Ground-state bootstrap of a ring of double wells with one diagonal

On the whole of ℝ⁴, with ħ = 1, H = ½(p_x² + p_y² + p_z² + p_w²) + V and
  V = −0.5(x² + y² + z² + w²) + 0.25(x⁴ + y⁴ + z⁴ + w⁴) + 0.5[(x − w)² + (y − z)² + (z − w)²] + 2[(x − y)² + (x − z)²].
Bound the ground energy E₀ on both sides.

Bounds, including derived ones, are rounded outwards (lower ones down, upper ones up). Widths and growth factors come from the printed numbers, and keep two significant digits.

Expanded, V = 0.25x⁴ + 0.25y⁴ + 0.25z⁴ + 0.25w⁴ + 4x² − 4xy − 4xz − xw + 2y² − yz + 2.5z² − zw + 0.5w². The ground state is invariant under (x, y, z, w) → (−x, −y, −z, −w). The partial derivatives of V are
  V_x = x³ + 8x − 4y − 4z − w
  V_y = y³ − 4x + 4y − z
  V_z = z³ − 4x − y + 5z − w
  V_w = w³ − x − z + w
Stationarity, ⟨[H, O]⟩ = 0, gives
  O = xp_x: ⟨p_x²⟩ = ⟨x⁴⟩ + 8⟨x²⟩ − 4⟨xy⟩ − 4⟨xz⟩ − ⟨xw⟩
  O = yp_y: ⟨p_y²⟩ = ⟨y⁴⟩ − 4⟨xy⟩ + 4⟨y²⟩ − ⟨yz⟩
  O = zp_z: ⟨p_z²⟩ = ⟨z⁴⟩ − 4⟨xz⟩ − ⟨yz⟩ + 5⟨z²⟩ − ⟨zw⟩
  O = wp_w: ⟨p_w²⟩ = ⟨w⁴⟩ − ⟨xw⟩ − ⟨zw⟩ + ⟨w²⟩
  O = xp_y − yp_x: −⟨x³y⟩ + ⟨xy³⟩ − 4⟨x²⟩ − 4⟨xy⟩ − ⟨xz⟩ + 4⟨y²⟩ + 4⟨yz⟩ + ⟨yw⟩ = 0
  O = xp_z − zp_x: −⟨x³z⟩ + ⟨xz³⟩ − 4⟨x²⟩ − ⟨xy⟩ − 3⟨xz⟩ − ⟨xw⟩ + 4⟨yz⟩ + 4⟨z²⟩ + ⟨zw⟩ = 0
So E₀ = ⟨ε⟩, with ε = 0.75x⁴ + 0.75y⁴ + 0.75z⁴ + 0.75w⁴ + 8x² − 8xy − 8xz − 2xw + 4y² − 2yz + 5z² − 2zw + w².

Every state has ⟨O†O⟩ ≥ 0, and the ground state also has ⟨O†[H, O]⟩ ≥ 0, as O cannot lower its energy. For O = ∂_x + W, with a polynomial W, these are ⟨P⟩ ≥ 0 and ⟨N⟩ ≥ 0, where
  P = xV_x + W² − W_x, N = ½V_xx − 2WV_x + 0.5|∇W|², and likewise in the other variables.

From below:
  O = ∂_x + 2.5x − y − z − 0.4w: P₁ = x⁴ + 14.25x² − 9xy − 9xz − 3xw + y² + 2yz + 0.8yw + z² + 0.8zw + 0.16w² − 2.5
  O = ∂_y − x + 1.9y − 0.5z − 0.2w: P₂ = y⁴ + x² − 7.8xy + xz + 0.4xw + 7.61y² − 2.9yz − 0.76yw + 0.25z² + 0.2zw + 0.04w² − 1.9
  O = ∂_z − x − 0.5y + 2.1z − 0.4w: P₃ = z⁴ + x² + xy − 8.2xz + 0.8xw + 0.25y² − 3.1yz + 0.4yw + 9.41z² − 2.68zw + 0.16w² − 2.1
  O = ∂_w − 0.4x − 0.2y − 0.4z + 1.2w: P₄ = w⁴ + 0.16x² + 0.16xy + 0.32xz − 1.96xw + 0.04y² + 0.16yz − 0.48yw + 0.16z² − 1.96zw + 2.44w² − 1.2
  ε − 0.5P₁ − 0.5P₂ − 0.5P₃ − 0.5P₄ = 0.25x⁴ + 0.25y⁴ + 0.25z⁴ + 0.25w⁴ − 0.205x² − 0.18xy − 0.06xz − 0.12xw − 0.45y² − 0.08yz + 0.02yw − 0.41z² − 0.18zw − 0.4w² + 3.85
This is 2.74 plus a sum of squares, whose exact Gram blocks have sizes 9 and 3.
Hence E₀ ≥ 2.74.

From above:
  O = ∂_x + 3.13x − 0.318y − 0.311z − 0.111w: N₅ = −6.26x⁴ + 0.636x³y + 0.622x³z + 0.222x³w − 48.58x² + 30.128xy + 30.016xz + 8.036xw − 2.544y² − 5.032yz − 1.524yw − 2.488z² − 1.51zw − 0.222w² + 9.003533
  O = ∂_y − 0.318x + 2.5y − 0.121z − 0.029w: N₆ = 0.636xy³ − 5y⁴ + 0.242y³z + 0.058y³w − 2.544x² + 22.544xy − 1.604xz − 0.232xw − 18.5y² + 5.968yz + 0.232yw − 0.242z² − 0.058zw + 5.183303
  O = ∂_z − 0.311x − 0.121y + 2.66z − 0.12w: N₇ = 0.622xz³ + 0.242yz³ − 5.32z⁴ + 0.24z³w − 2.488x² − 1.59xy + 24.39xz − 1.582xw − 0.242y² + 6.53yz − 0.482yw − 25.1z² + 6.52zw − 0.24w² + 6.100681
  O = ∂_w − 0.111x − 0.029y − 0.12z + 1.93w: N₈ = 0.222xw³ + 0.058yw³ + 0.24zw³ − 3.86w⁴ − 0.222x² − 0.058xy − 0.462xz + 4.082xw − 0.058yz + 0.058yw − 0.24z² + 4.1zw − 2.36w² + 2.376231
  −ε − 0.16N₅ − 0.2N₆ − 0.18N₇ − 0.27N₈ = 0.2516x⁴ − 0.10176x³y − 0.09952x³z − 0.03552x³w − 0.1272xy³ − 0.11196xz³ − 0.05994xw³ + 0.25y⁴ − 0.0484y³z − 0.0116y³w − 0.04356yz³ − 0.01566yw³ + 0.2076z⁴ − 0.0432z³w − 0.0648zw³ + 0.2922w⁴ + 0.78938x² − 1.02742xy − 0.74722xz − 0.05674xw + 0.1506y² + 0.45178yz + 0.26854yw + 0.02928z² − 0.0274zw − 0.28408w² − 4.21693083
This is −4.52 plus a sum of squares, whose exact Gram blocks have sizes 11 and 3.
Hence E₀ ≤ 4.52.

Give weight 1 to x, y, z and w and weight 2 to each momentum. Both conditions, for all O up to a total weight, and stationarity, for products of two such O, form a semidefinite program in the moments. Its least and greatest ⟨H⟩ bound E₀, and its duals are checked exactly. The width between the bounds is relative to the zero-point energy, E₀ − min V ≈ 4.63.

constraints | free moments | lower | upper | width | seconds
⟨V⟩ with position moments only | 45 | −1.0001 | none | — | 0.03
weight 2, without ⟨O†[H, O]⟩ ≥ 0 | 39 | 2.90 | none | — | 0.05
weight 2 (19 operators) | 39 | 2.90 | 4.08 | 0.25 | 0.08
weight 3 (55 operators) | 143 | 3.623 | 3.74 | 0.025 | 2

Trial states give E₀ ≤ 4.14 (Hartree product) and E₀ ≤ 3.635 (15 oscillator states a variable). The bootstrap's upper bound passes the first at weight 2.

With constraints left out at weight 3, each bound's distance from the opposite end of the best interval, [3.623, 3.635], grows by the factor in brackets:

restriction | lower | upper
momenta appear in no product | 3.616 (×1.6) | 3.88 (×2.2)
no O above weight 2 mixes variables | 3.581 (×4.5) | 3.76 (×1.2)
⟨O†O⟩ only without momenta | 1.87 (×150) | 3.89 (×2.3)
⟨O†[H, O]⟩ ≥ 0 only to weight 2, stationarity kept | 2.90 (×61) | 4.08 (×3.9)
no O of weight 3 acts on z | 3.571 (×5.3) | 3.75 (×1.1)

The same constraints bound other means. The further columns are uncertified.

mean of | certified at weight 3 | a loose optimum at weight 2, without ⟨O†[H, O]⟩ ≥ 0 | Hartree product state
x² | [0.37, 0.58] | 0.9851 | 0.55
y² | [0.41, 0.62] | 1.03 | 0.60
z² | [0.39, 0.60] | 1.01 | 0.58
w² | [0.45, 0.64] | 1.07 | 0.63
xy | [0.24, 0.45] | 0.85 | 0.39
zw | [0.18, 0.39] | 0.79 | 0.35
yw | [0.15, 0.37] | 0.76 | 0.35
x⁴ | [0.41, 0.73] | 0.9704 | 0.60
p_x² | [1.343, 1.428] | 1.30 | 1.55

The loose optimum has ⟨x⁴⟩/⟨x²⟩² = 1.00, as if |x| took a single value, while the true ratio is in [1.2, 5.4]. O = x + 0.81y + 0.81z + 0.76w − 0.12x³ has zero mean, ⟨O[H, O]⟩ ≤ 1.3369 and ⟨O²⟩ ≥ 2.6993, so E₁ − E₀ ≤ 0.496 (diagonalization gives 0.354). The variance of x is at least 0.37, so the dipole sum rule makes its polarizability at least 4 × 0.37² ≥ 0.547.